Testing twelve moments of three boson modes

The a are boson annihilation operators. Does any state have these means?
  (a) ⟨a₁a₂⟩ = 0.24, ⟨a₁²a₃⟩ = −0.1, ⟨a₁³a₂⟩ = −0.1, ⟨a₁†a₁⟩ = 0.16, ⟨a₂†a₂⟩ = 1.22, ⟨a₃†a₃⟩ = 0.32, ⟨a₁†²a₁²⟩ = 0.16, ⟨a₂†a₁a₃⟩ = −0.3, ⟨a₃†a₁a₂⟩ = −0.1, ⟨a₁†a₁²a₂⟩ = 0.1, ⟨a₂†a₁²a₂⟩ = −0.2, ⟨a₁†a₂†a₁a₂⟩ = 0.04
  (b) ⟨a₁a₂⟩ = −0.05, ⟨a₁²a₃⟩ = 0, ⟨a₁³a₂⟩ = 0, ⟨a₁†a₁⟩ = 0.35, ⟨a₂†a₂⟩ = 1.1, ⟨a₃†a₃⟩ = 0.15, ⟨a₁†²a₁²⟩ = 0.2, ⟨a₂†a₁a₃⟩ = −0.1, ⟨a₃†a₁a₂⟩ = 0.05, ⟨a₁†a₁²a₂⟩ = 0, ⟨a₂†a₁²a₂⟩ = 0, ⟨a₁†a₂†a₁a₂⟩ = 0.05
  (c) ⟨a₁a₂⟩ = −0.06, ⟨a₁²a₃⟩ = 0, ⟨a₁³a₂⟩ = 0, ⟨a₁†a₁⟩ = 0.04, ⟨a₂†a₂⟩ = 0.12, ⟨a₃†a₃⟩ = 0.68, ⟨a₁†²a₁²⟩ = 0.2, ⟨a₂†a₁a₃⟩ = −0.36, ⟨a₃†a₁a₂⟩ = −0.18, ⟨a₁†a₁²a₂⟩ = 0.1, ⟨a₂†a₁²a₂⟩ = 0, ⟨a₁†a₂†a₁a₂⟩ = 0.12
  (d) ⟨a₁a₂⟩ = 0.3, ⟨a₁²a₃⟩ = 1, ⟨a₁³a₂⟩ = −0.1, ⟨a₁†a₁⟩ = 0.4, ⟨a₂†a₂⟩ = 1.08, ⟨a₃†a₃⟩ = 1.04, ⟨a₁†²a₁²⟩ = 0.26, ⟨a₂†a₁a₃⟩ = 0.7, ⟨a₃†a₁a₂⟩ = −0.04, ⟨a₁†a₁²a₂⟩ = 0.2, ⟨a₂†a₁²a₂⟩ = 0.8, ⟨a₁†a₂†a₁a₂⟩ = 0.44

(a) For A = x₁·a₃ + x₂·a₁†² + x₃·a₁†a₂ + x₄·a₁a₂ with real x, every state has ⟨A†A⟩ = xᵀMx ≥ 0. Here Mᵢⱼ is the real part of ⟨Oᵢ†Oⱼ⟩, for the operators O in A. The given means are real, so the adjoint of each operator has the same mean:
  M₁₁ = ⟨a₃†a₃⟩; M₁₂ = ⟨a₁²a₃⟩; M₁₃ = ⟨a₂†a₁a₃⟩; M₁₄ = ⟨a₃†a₁a₂⟩
  M₂₂ = 2 + 4⟨a₁†a₁⟩ + ⟨a₁†²a₁²⟩; M₂₃ = 2⟨a₁a₂⟩ + ⟨a₁†a₁²a₂⟩; M₂₄ = ⟨a₁³a₂⟩
  M₃₃ = ⟨a₂†a₂⟩ + ⟨a₁†a₂†a₁a₂⟩; M₃₄ = ⟨a₂†a₁²a₂⟩
  M₄₄ = ⟨a₁†a₂†a₁a₂⟩
With the given numbers, M = [[0.32, −0.1, −0.3, −0.1], [−0.1, 2.8, 0.58, −0.1], [−0.3, 0.58, 1.26, −0.2], [−0.1, −0.1, −0.2, 0.04]]. No principal 2 × 2 minor is negative. Completing squares,
  50xᵀMx = (1/2)(−5x₁ − 5x₂ − 10x₃ + 2x₄)² + (1/14)(7x₁ − 35x₂ − 80x₃)² + (2/5)(10x₂ − 49x₃)² − (49159/35)x₃².

The squared forms are independent, so a negative coefficient makes xᵀMx negative for some x, and no state has these means. For example, A = a₃ + 2a₁a₂ + a₁†a₂ demands ⟨a₂†a₂⟩ + ⟨a₃†a₃⟩ + 4⟨a₃†a₁a₂⟩ + 2⟨a₂†a₁a₃⟩ + 4⟨a₂†a₁²a₂⟩ + 5⟨a₁†a₂†a₁a₂⟩ ≥ 0, but 1.22 + 0.32 + 4·(−0.1) + 2·(−0.3) + 4·(−0.2) + 5·0.04 = −0.06.

(b) With the given numbers, M = [[0.15, 0, −0.1, 0.05], [0, 3.6, −0.1, 0], [−0.1, −0.1, 1.15, 0], [0.05, 0, 0, 0.05]]. Completing squares,
  20xᵀMx = (x₁ + x₄)² + 2(x₁ − x₃)² + (1/21)(−2x₂ + 21x₃)² + (1508/21)x₂².

No square has a negative coefficient, which proves nothing by itself. But the means are those of (−1 + a₁† − 2a₂† + a₃† + a₁†a₂† + a₁†a₃† + a₁†² − a₂†a₃† − 2a₂†²)|0⟩, of squared norm 20.

(c) With the given numbers, M = [[0.68, 0, −0.36, −0.18], [0, 2.36, −0.02, 0], [−0.36, −0.02, 0.24, 0], [−0.18, 0, 0, 0.12]]. Completing squares,
  50xᵀMx = (3/2)(−3x₁ + 2x₄)² + (1/82)(41x₁ − 36x₃)² + (1/118)(118x₂ − x₃)² − (18449/4838)x₃².

No state has these means: A = a₃ + a₁a₂ + a₁†a₂ demands ⟨a₂†a₂⟩ + ⟨a₃†a₃⟩ + 2⟨a₃†a₁a₂⟩ + 2⟨a₂†a₁a₃⟩ + 2⟨a₂†a₁²a₂⟩ + 2⟨a₁†a₂†a₁a₂⟩ ≥ 0, but 0.12 + 0.68 + 2·(−0.18) + 2·(−0.36) + 2·0.12 = −0.04.

(d) With the given numbers, M = [[1.04, 1, 0.7, −0.04], [1, 3.86, 0.8, −0.1], [0.7, 0.8, 1.52, 0.8], [−0.04, −0.1, 0.8, 0.44]]. Completing squares,
  50xᵀMx = (1/22)(−2x₁ − 5x₂ + 40x₃ + 22x₄)² + (1/396)(425x₁ + 540x₂ + 36x₃)² − (1/2178)(1060x₁ + 1089x₂)² + (54005/484)x₁².

No state has these means: A = a₃ + 2a₁a₂ − a₁†a₂ demands ⟨a₂†a₂⟩ + ⟨a₃†a₃⟩ + 4⟨a₃†a₁a₂⟩ − 2⟨a₂†a₁a₃⟩ − 4⟨a₂†a₁²a₂⟩ + 5⟨a₁†a₂†a₁a₂⟩ ≥ 0, but 1.08 + 1.04 + 4·(−0.04) − 2·0.7 − 4·0.8 + 5·0.44 = −0.44.